A gap from dropping squares of the density: the π and unpaired electrons of the nitrate radical with its N–O4 bond stretched to 1.40 Å

The nitrate radical (NO₃, SMILES O=[N+]([O-])[O], with its heavy atoms numbered from the left), with its N–O4 bond stretched from 1.22 to 1.40 Å. It lies in the yz plane. Bond lengths in Å: O1–N, N–O3 1.22. We keep 7 electrons in 5 delocalized ROHF/cc-pVDZ orbitals of the doublet, named by their main parts, and freeze the other 24. Filled in the mean field: 1 = πx(O1–N) + πx(N–O3) + px(O4), 2 = πx(O1–N) + πx(N–O3) − px(O4), 3 = πx(O1–N) − πx(N–O3). Half filled: 4 = py(O4). Empty: 5 = πx*(O1–N–O3).
H = Σ h_pq E_pq + ½ Σ (pq|rs) (E_pq E_rs − δ_qr E_ps), where E_pq = a†_p↑ a_q↑ + a†_p↓ a_q↓. It is defined by these rounded integrals, in millihartree, with h_pq = h_qp and (pq|rs) = (qp|rs) = (rs|pq). Any others are small, and are set to zero.
h11 = −3027, h22 = −3011, h33 = −2462, h44 = −3183, h55 = −2495, h12 = 175, h15 = 173, h25 = 169
(11|11) = 458, (11|22) = 413, (11|33) = 388, (11|44) = 393, (11|55) = 474, (22|22) = 568, (22|33) = 299, (22|44) = 602, (22|55) = 357, (33|33) = 509, (33|44) = 238, (33|55) = 455, (44|44) = 809, (44|55) = 312, (55|55) = 540
(12|12) = 131, (13|13) = 93, (14|14) = 9, (15|15) = 109, (23|23) = 59, (24|24) = 30, (25|25) = 53, (34|34) = 1, (35|35) = 134, (45|45) = 2
(11|12) = 15, (11|15) = −72, (11|25) = −30, (22|12) = −136, (22|15) = −3, (22|25) = −75, (33|12) = 99, (33|15) = 37, (33|25) = 66, (44|12) = −187, (44|15) = −4, (44|25) = −100, (55|12) = 79, (55|15) = −78
(12|15) = −17, (12|25) = 56, (13|23) = 73, (13|35) = 105, (14|24) = −16, (14|45) = 4, (15|25) = 45, (23|35) = 86, (24|45) = −7

The aim is a proved window on the lowest doublet level of one symmetry, with a gap that comes from an operator below H whose levels can be written down. The exact low levels and their states were computed first, by diagonalization. No proof relies on them, but they were used to pose the problem, and help to choose the symmetry, where to start, which bounds to try or keep and when to stop. A ket such as |2u2ud⟩ is the normalized, spin-adapted configuration with those occupations n1, n2, …, where u and d are single electrons that raise and lower the running spin by ½ (Condon–Shortley phases, creators in orbital order). Numbers are shown rounded, so 0.00 need not be exactly zero, and bounds are rounded outwards. Any number whose inputs aren't all shown comes from unrounded values, and a list of the lowest or largest may stop within a tie.

Setting up
Every term of H conserves the parity of n3 and of n4. E₁ ≤ E₂ ≤ … are the levels of H on the 10 doublet configurations of 7 electrons with n3 even and n4 odd.
Measure energies from ⟨222u0|H|222u0⟩ = −12388. The mean field of |222u0⟩, F_pq = h_pq + Σ_r n_r [(pq|rr) − ½(pr|rq)], has F11 = −802.5, F22 = −622, F33 = −493.5, F44 = −352.5 and F55 = 92, with the rest at most 2 in size.
The lowest diagonal energies:
  |222u0⟩ at 0
  ⟨2u2ud|H|2u2ud⟩ = F55 − F22 − (22|55) − ½(24|24) + 1.5(25|25) + (45|45) = 92 + 622 − 357 − ½·30 + 1.5·53 + 2 = 423.5
  ⟨2u2du|H|2u2du⟩ = F55 − F22 − (22|55) + 1.5(24|24) + ½(25|25) = 92 + 622 − 357 + 1.5·30 + ½·53 = 428.5
  ⟨u22du|H|u22du⟩ = F55 − F11 − (11|55) + 1.5(14|14) + ½(15|15) = 92 + 802.5 − 474 + 1.5·9 + ½·109 = 488.5
  |u22ud⟩ at 581.5

A trial state for E₁
Let ψ be the normalized lowest state in a trial space of selected configurations, with the mean μ (an upper bound), the residual r = (H − μ)ψ and the variance σ² = |r|². Select |222u0⟩. Then μ = 0.0 and σ² = 36800. Adding a configuration f, with residual r and Δ = H_ff − μ, should lower μ by the second-order gain √(Δ²/4 + r²) − Δ/2 ≈ r²/Δ. Each addition cancels its share of σ², but brings new residuals.
Candidates to add:
  |220u2⟩: r = 134, Δ = 668, gain 26, share 49%
  |202u2⟩: r = 53, Δ = 1214, gain 2.3, share 8%
  |ud2u2⟩: r = −64, Δ = 1192.5, gain 3.4, share 11%
  |022u2⟩: r = 109, Δ = 1109, gain 11, share 32%
Add |220u2⟩ and |022u2⟩, the best two of these for μ. Then μ = −32.98 and σ² = 5400. If the first level is E and the second is at least β > μ, then ⟨(H − E)(H − β)⟩ ≥ 0 gives Temple's bound E ≥ μ − σ²/(β − μ), whose last term is the loss.

Dropping every square
For any occupations ν, put ρ_pp = n_p − ν_p and, for p < q, ρ_pq = E_pq + E_qp. With a and b running over these pairs, H = c + Σ u_a ρ_a + W, where W = ½ Σ (a|b) ρ_a ρ_b and u_pq = h_pq + Σ_r [ν_r (pq|rr) − ½(pr|rq)]. Any part of W with a positive definite matrix is a sum of squares and can be dropped, as in Onsager's argument.
Take ν from |222u0⟩, so that u_pq = F_pq + ½ Σ_r (ν_r − 1)(pr|rq):
  u11 = −802.5 + ½(458 + 131 + 93 − 109) = −516
  u22 = −622 + ½(131 + 568 + 59 − 53) = −269.5
  u33 = −493.5 + ½(93 + 59 + 509 − 134) = −230
  u44 = −352.5 + ½(9 + 30 + 1 − 2) = −333.5
  u55 = 92 + ½(109 + 53 + 134 − 540) = −30
  u12 = 0 + ½(15 − 136 + 73 − 45) = −46.5
  u15 = 2 + ½(−72 + 56 + 105 + 78) = 85.5
  u25 = −2.5
There W has the mean ½ Σ (pq|pq)⟨ρ_pq²⟩ = ½·9 + 109 + ½·30 + 53 + ½ + 134 + ½·2 = 317, so c = −317. The rounded matrix (a|b) is positive definite, by an exact check, once 2 is added to each (pq|pq) with p < q. As ρ_pq² ≤ 4, this shows that W ≥ −½·2·4·10 = −40. That leaves the one-electron operator 2007.5 + Σ u_pq E_pq. Rotating the orbitals within each symmetry to diagonalize u turns its diagonal into −538.3, −262.2, −230.0, −333.5 and −15.0. The lowest fillings in this sector:
  22210, one doublet: 2007.5 − 2·538.28 − 2·262.243 − 2·230.0 − 333.5 = −387.05
  21211, two doublets: −387.05 + 262.24 − 15.0 = −139.8
  22012, one doublet: −387.1 + 2·230.0 − 2·14.97 = 43.0
So E₁ ≥ −388 and E₂ ≥ −140. With β = −140, which isn't above μ, there's no bound yet.

Keeping the Coulomb terms
For a diagonal bound, keep back C = ½κ Σ (pp|qq) ρ_pp ρ_qq − ½η Σ ρ_pp² from W, and borrow ½ε ρ_pq² for each p < q, with ε large enough that the rest is positive definite given Σ ρ_pp = 0. Since ρ_pq is at most m = 2 − |n_p + n_q − 2| in size, H is at least the diagonal B = c + Σ u_pp ρ_pp + C − Σ |u_pq| m − ½ε Σ m². Scan 21 pairs of κ and η. With β for level 2 of B, these rows have the best pair and some others:
  κ = 0 and η = 0: ε = 2, β = −232.5
  κ = 0.5 and η = 0: ε = 160, β = −1556
  κ = 0.8 and η = 0: ε = 641.5, β = −5830
  κ = 1 and η = 5: ε = 16207.5, β = −145898.5
  κ = 1 and η = 10: ε = 8024, β = −72252
  κ = 1 and η = 20: ε = 3932.5, β = −35438.5
  κ = 1 and η = 40: ε = 1886.5, β = −17044.5
With κ = 0 and η = 0, an exact check allows ε = 2, and B is lowest in this sector for these occupations:
  22210, one doublet: −317 + 0 + 0 − 176 − 16 = −509
  21211, two doublets: −317 + 239.5 + 0 − 137 − 18 = −232.5
  12211, two doublets: −317 + 486 + 0 − 220 − 18 = −69
So E₁ ≥ −509 and E₂ ≥ −233. With β = −233, which isn't above μ, there's no bound yet.

Giving the squares back to the lowest configurations
On |222u0⟩, |2u2ud⟩, |2u2du⟩, |u22ud⟩, |u22du⟩ and |202u2⟩, B is −509, −232.5, −232.5, −69, −69 and 48, whereas H_ff is 0, 423.5, 428.5, 581.5, 488.5 and 1214. On the rest, B ≥ 66. Of four such sets of lowest configurations that were tried, this one best combines a wide gap with a small matrix.
Let i and j run over a model space, and on the span of the other configurations let H be at least a diagonal matrix with entries b_f > e. Completing the square in their amplitudes folds them into the effective Hamiltonian M_ij = H_ij − Σ_f H_if H_fj/(b_f − e) (Löwdin's partitioning). As H − e has no more negative eigenvalues than M − e, and M falls as e rises, level k is at least the lesser of e and M's k-th eigenvalue.
Fold into |222u0⟩, |2u2ud⟩, |2u2du⟩, |u22ud⟩, |u22du⟩ and |202u2⟩, with b_f = B_f and e = 55. This e is a round value near the best one, which was found numerically. The largest terms:
  |220u2⟩: couplings 134, 105, 61, 129, 74, 59; H_ff = 668, b_f − e = 12
  |uu2d2⟩: couplings 0, −13.5, 16, −15.5, 15, 20; H_ff = 969.5, b_f − e = 154.5
  |ud2u2⟩: couplings −64, −113, −61.5, 44, 18.5, 352; H_ff = 1192.5, b_f − e = 154.5
  |022u2⟩: couplings 109, −21, −12, 7.3, −1.4, 131; H_ff = 1109, b_f − e = 320
Then:
  M11 = 0 − 134²/12 − 109²/320 − 64²/154.5 = −1560
  M22 = 423.5 − 105²/12 − 113²/154.5 − 21²/320 − … = −587
  M33 = 428.5 − 60.8²/12 − 61.5²/154.5 − 16²/154.5 − … = 94
  M44 = 581.5 − 128.6²/12 − 44²/154.5 − 15.5²/154.5 − … = −811
  M14 = −5 − 134·128.6/12 + 64·44/154.5 − 109·7.3/320 = −1425
M's lower triangle:
  |222u0⟩: −1560
  |2u2ud⟩: −1212, −587
  |2u2du⟩: −708, −534, 93.6
  |u22ud⟩: −1425, −1101, −593, −811
  |u22du⟩: −818, −598, −451, −707, 26
  |202u2⟩: −505, −346, −202, −665, −369, 65
Its lowest eigenvalues are −4455, 62, 220, 307 and 508. So E₂ ≥ 55. With β = 55, E₁ ≥ −32.98 − 5400/88.0 = −95.
Keeping squares within bonds was also tried, and gives β = −521.5 (computed), so it isn't used.

Improving the trial state for E₁
Candidates to add:
  |2u2du⟩: r = −0.177·60.8 − 0.981·7.78 + 0.079·12 = −17.4, Δ = 461, gain 0.66, share 6%
  |202u2⟩: r = 0.981·53 − 0.177·59 − 0.079·131 = 31.2, Δ = 1247, gain 0.78, share 18%
  |u22ud⟩: r = −0.177·129 − 0.981·4.9 − 0.079·7.3 = −28, Δ = 614, gain 1.3, share 15%
  |ud2u2⟩: r = −0.981·64 + 0.18·103 − 0.079·139 = −55, Δ = 1225, gain 2.5, share 56%
Add |202u2⟩, |u22ud⟩ and |ud2u2⟩, the best three of these for the window. Then μ = −38.7 and σ² = 550. So E₁ ≥ −38.7 − 550/93.7 = −44.6. From here, aim for a window of at most 1 on E₁.
Candidates to add:
  |2u2ud⟩: r = −15, Δ = 462, gain 0.49, share 41%
  |2u2du⟩: r = −16.8, Δ = 467, gain 0.60, share 51%
  |u22du⟩: r = −6.33, Δ = 527, gain 0.076, share 7%
This step's goal is to bring the window on E₁ below 0.92. Steps of one configuration were tried first, but the best falls short of that. Add |2u2ud⟩ and |2u2du⟩, the best two of these for the window. Then μ = −39.77 and σ² = 69.4. So E₁ ≥ −39.767 − 69.4/94.8 = −40.50.

Result
So E₁ lies in [−40.5, −39.76], a window of 0.74. Diagonalization gives E₁ = −39.908 and E₂ = 310 (computed).
Temple's loss with each β, for the states with σ² = 5400 and 69.4:
  no squares kept, β = −140: no bound
  Coulomb terms, β = −233: no bound
  folding, β = 55: 61 and 0.73
  the exact E₂, β = 310: 16 and 0.20

A second case: 5 electrons in 4 orbitals of the nitrate radical with its O1–N, N–O3 and N–O4 bonds stretched to 2.05 Å

The nitrate radical (NO₃, SMILES O=[N+]([O-])[O], with its heavy atoms numbered from the left), with its O1–N, N–O3 and N–O4 bonds stretched from 1.22 to 2.05 Å. We keep 5 electrons in 4 atom-centred combinations of ROHF/6-31G* orbitals of the doublet, and freeze the other 26. They are 1 = px(N), 2 = p(O1→N), 3 = p(N→O1), 4 = px(O1).
Now H has these integrals:
h11 = −2284, h22 = −2247, h33 = −2410, h44 = −2178, h14 = −18, h23 = −73
(11|11) = 641, (11|22) = 261, (11|33) = 610, (11|44) = 237, (22|22) = 792, (22|33) = 314, (22|44) = 728, (33|33) = 732, (33|44) = 277, (44|44) = 836
(12|12) = 1, (13|13) = 34, (23|23) = 7, (24|24) = 43, (34|34) = 1
(11|14) = −1, (11|23) = −11, (22|14) = −3, (22|23) = −12, (33|14) = 1, (33|23) = −10, (44|14) = −6, (44|23) = −16
(12|13) = −1, (12|24) = 1, (13|24) = 3, (13|34) = 1, (14|23) = 1, (24|34) = −2

The aim is a proved window on the lowest doublet level of one symmetry, with a gap that comes from an operator below H whose levels can be written down. Again the exact levels and states were used to pose the problem, and help to choose the symmetry, where to start, which bounds to try or keep and when to stop.

Setting up
Every term of H conserves the parity of n2 + n3. E₁ ≤ E₂ ≤ … are the levels of H on the 10 doublet configurations of 5 electrons with n2 + n3 even.
Measure energies from ⟨2udu|H|2udu⟩ = −7277. The mean field of |2udu⟩ has F11 = −552.5, F22 = −313, F33 = −271, F44 = −303, F14 = −25 and F23 = −120.
The lowest diagonal energies:
  |2udu⟩ at 0
  ⟨2uud|H|2uud⟩ = −2(23|23) + (24|24) + (34|34) = −2·7 + 43 + 1 = 30
  |u022⟩ at 151, |u220⟩ at 152

A trial state for E₁
Select |2udu⟩. Then μ = 0.0 and σ² = 59700.
Candidates to add:
  |220u⟩ (p(N→O1) → p(O1→N)): r = −171, Δ = 399, gain 63, share 49%
  |2uud⟩: r = 36, Δ = 30, gain 24, share 2%
  |202u⟩ (p(O1→N) → p(N→O1)): r = −168, Δ = 483, gain 53, share 47%
Add |220u⟩ and |202u⟩, the best two of these for μ. Then μ = −104.9 and σ² = 2030.

Dropping every square
Take ν from |2udu⟩, so that u_pq = F_pq + ½ Σ_r (ν_r − 1)(pr|rq):
  u11 = −552.5 + ½(641) = −232
  u22 = −313 + ½(1) = −312.5
  u33 = −271 + ½(34) = −254
  u44 = −303, u14 = −25.5, u23 = −120.5
There W has the mean ½ Σ (pq|pq)⟨ρ_pq²⟩ = ½ + ½·34 + 2·7 + ½·43 + ½ = 53.5, so c = −53.5. The rounded matrix (a|b) is positive definite, by an exact check, once 0.5 is added to each (pq|pq) with p < q. As ρ_pq² ≤ 4, this shows that W ≥ −½·0.5·4·6 = −6. That leaves the one-electron operator 1274 + Σ u_pq E_pq. Rotating the orbitals within each symmetry to diagonalize u turns its diagonal into −223.8, −407.2, −159.3 and −311.2. The lowest fillings in this sector:
  1202, one doublet: 1274 − 223.8 − 2·407.25 − 2·311.2 = −386.7
  2201, one doublet: −386.7 − 223.8 + 311.2 = −299.3
  0221, one doublet: −386.7 + 223.8 − 2·159.25 + 311.2 = −170.2
So E₁ ≥ −387 and E₂ ≥ −300. With β = −300, which isn't above μ, there's no bound yet.

Keeping squares within bonds
To keep more, split the orbitals into pieces, and keep back from W some squares within single pieces. Borrow ½ε ρ_pq² for each pair across pieces, with ε the least whole number that makes the rest positive definite given Σ ρ_pp = 0. For such a pair u ρ_pq − ½ε ρ_pq² ≥ −(|u| + ε) m, where m can be n_p + n_q, 2 or 4 − n_p − n_q, and we take these for ν_p + ν_q below, at and above 2. What remains is a sum of independent pieces, whose levels add.
The pieces are (2,3), orbital 1 and orbital 4. With nothing kept, ε = 1 and level 2 is β = −362, with three electrons in (2,3), no electrons in orbital 1 and two electrons in orbital 4. Each round scans a grid of multiples for each square, and a grid of changes to all of them at once. Each row is the best of one scan.
Changing these multiples of squares, with any others as they were (a negative one is borrowed):
  30(ρ33 − ρ22)²: ε = 1, β = −332
  25(ρ22 + ρ33)²: ε = 1, β = −337
  10ρ11²: ε = 1, β = −334
  75ρ44²: ε = 1, β = −332
  25(ρ33 − ρ22)², 10(ρ22 + ρ33)², 10ρ11² and 10ρ44²: ε = 1, β = −287
Keep 25(ρ33 − ρ22)², 10(ρ22 + ρ33)², 10ρ11² and 10ρ44². Level 2 then has nothing excited. Another round finds nothing worth keeping.
Keeping 25(ρ33 − ρ22)² + 10(ρ22 + ρ33)² + 10ρ11² + 10ρ44², an exact check allows ε = 1. The pairs across pieces take c to −86 and the u_pp to −203.5, −311.5, −253 and −276.5. Each piece's levels, for 0, 1, 2, … electrons:
  (2,3): 604.5; 193, 441; singlets −201, 94, 306 and triplet 0; −371, −123; −524.5
  orbital 1: 447; 213.5; 0
  orbital 4: 286.5; 0; −266.5
The lowest sums that can be a doublet:
  one electron in orbital 1 and two electrons in orbital 4: −86 − 200.7 + 213.5 − 266.5 = −339.7
  nothing excited: −86 − 200.7 + 0 + 0 = −286.7
  three electrons in (2,3), no electrons in orbital 1 and two electrons in orbital 4: −86 − 371.25 + 447 − 266.5 = −276.75
So E₁ ≥ −340 and E₂ ≥ −287. With β = −287, which isn't above μ, there's no bound yet.

Keeping the Coulomb terms
Scan 21 pairs of κ and η. With β for level 2 of B, these rows have the best pair and some others:
  κ = 0 and η = 0: ε = 0.5, β = −395
  κ = 0.5 and η = 0: ε = 0.5, β = −324
  κ = 0.5 and η = 5: ε = 0.5, β = −324
  κ = 0.5 and η = 10: ε = 0.5, β = −324
  κ = 0.5 and η = 20: ε = 0.5, β = −324
  κ = 0.5 and η = 40: ε = 0.5, β = −324
  κ = 0.8 and η = 0: ε = 0.5, β = −324
With κ = 0.5 and η = 0, an exact check allows ε = 0.5, and B is lowest in this sector for these occupations:
  2111, two doublets: −53.5 + 0 + 0 − 266.5 − 3.75 = −323.75
  1022, one doublet: −53.5 − 12.5 + 74.75 − 266.5 − 2.75 = −260.5
So E₁ ≥ −324 and E₂ ≥ −324. With β = −324, which isn't above μ, there's no bound yet.

Giving the squares back to the lowest configurations
On |2uud⟩, |2udu⟩, |u022⟩, |220u⟩, |uud2⟩ and |udu2⟩, B is −324, −324, −260.5, −157, −144 and −144, whereas H_ff is 30, 0, 151, 399, 460.5 and 421.5. On the rest, B ≥ −41. Of five such sets of lowest configurations that were tried, this one best combines a wide gap with a small matrix.
Fold into |2uud⟩, |2udu⟩, |u022⟩, |220u⟩, |uud2⟩ and |udu2⟩, with b_f = B_f and e = −45. This e is a round value near the best one, which was found numerically. The largest terms:
  |202u⟩: couplings −2.4, −168, 24, 7, −1.2, 0.71; H_ff = 483, b_f − e = 4.75
  |u220⟩: couplings 3.7, 2.1, 43, −1, 2.4, −1.4; H_ff = 152, b_f − e = 19.5
  |u202⟩: couplings 0, −1.4, 7, 32, −154, 88; H_ff = 1592, b_f − e = 467.5
  |022u⟩: couplings 0, 1.4, −1, 34, 3.7, 2.1; H_ff = 517, b_f − e = 169
Then:
  M11 = 30 − 2.4²/4.75 − 3.7²/19.5 = 28
  M22 = 0 − 168²/4.75 − 2.1²/19.5 − 1.4²/169 − … = −5963
  M33 = 151 − 24²/4.75 − 43²/19.5 − 7²/467.5 − … = −65
  M44 = 399 − 7²/4.75 − 34²/169 − 32²/467.5 − … = 380
  M23 = 1 + 168·24/4.75 − 2.1·43/19.5 + 1.4·7/467.5 + … = 846
M's lower triangle:
  |2uud⟩: 28
  |2udu⟩: −51, −5963
  |u022⟩: 8, 846, −65
  |220u⟩: 6, 77, −33, 380
  |uud2⟩: −16, −20, −147.5, 14, 409
  |udu2⟩: −25, 11, 87, −5, 53, 405
Its lowest eigenvalues are −6083, −24, 26, 373 and 426. So E₂ ≥ −45. With β = −45, E₁ ≥ −104.9 − 2035/59.9 = −138.9.

Improving the trial state for E₁
Candidates to add:
  |2uud⟩: r = 0.916·36.37 + 0.31·2.4 − 0.26·2.4 = 33.4, Δ = 135, gain 7.8, share 55%
  |uud2⟩ (px(N) → px(O1)): r = 0.9158·24.25 + 0.307·2.45 − 0.26·1.22 = 22.64, Δ = 565.4, gain 0.905, share 25%
  |udu2⟩: r = −0.92·14 + 0.31·2.8 + 0.26·0.71 = −11.8, Δ = 526, gain 0.26, share 7%
  |022u⟩: r = 0.31·34 + 0.92·1.4 + 0.26 = 12, Δ = 622, gain 0.23, share 7%
Add |2uud⟩ and |uud2⟩, the best two of these for the window. Then μ = −113.9 and σ² = 553. So E₁ ≥ −113.9 − 553/68.9 = −122.0. From here, aim for a window of at most 1 on E₁.
Candidates to add:
  |u202⟩ (px(N) p(N→O1) → p(O1→N) px(O1)): r = 15, Δ = 1706, gain 0.13, share 41%
  |udu2⟩: r = −6.5, Δ = 535, gain 0.079, share 8%
  |u022⟩ (px(N) p(O1→N) → p(N→O1) px(O1)): r = 12.4, Δ = 265, gain 0.58, share 28%
  |022u⟩ (px(N)² → p(O1→N) p(N→O1)): r = 11.4, Δ = 631, gain 0.21, share 23.5%
This step's goal is to bring the window on E₁ below 0.92. Steps of fewer configurations were tried first, but the best of each size falls short of that. Add them all. Then μ = −115.313 and σ² = 4.64. So E₁ ≥ −115.3128 − 4.64/70.3 = −115.379.

Result
So E₁ lies in [−115.379, −115.312], a window of 0.067. Diagonalization gives E₁ = −115.3308 and E₂ = 32 (computed).
Temple's loss with each β, for the states with σ² = 2030 and 4.64:
  no squares kept, β = −300: no bound
  squares within bonds, β = −287: no bound
  Coulomb terms, β = −324: no bound
  folding, β = −45: 34 and 0.066
  the exact E₂, β = 32: 15 and 0.031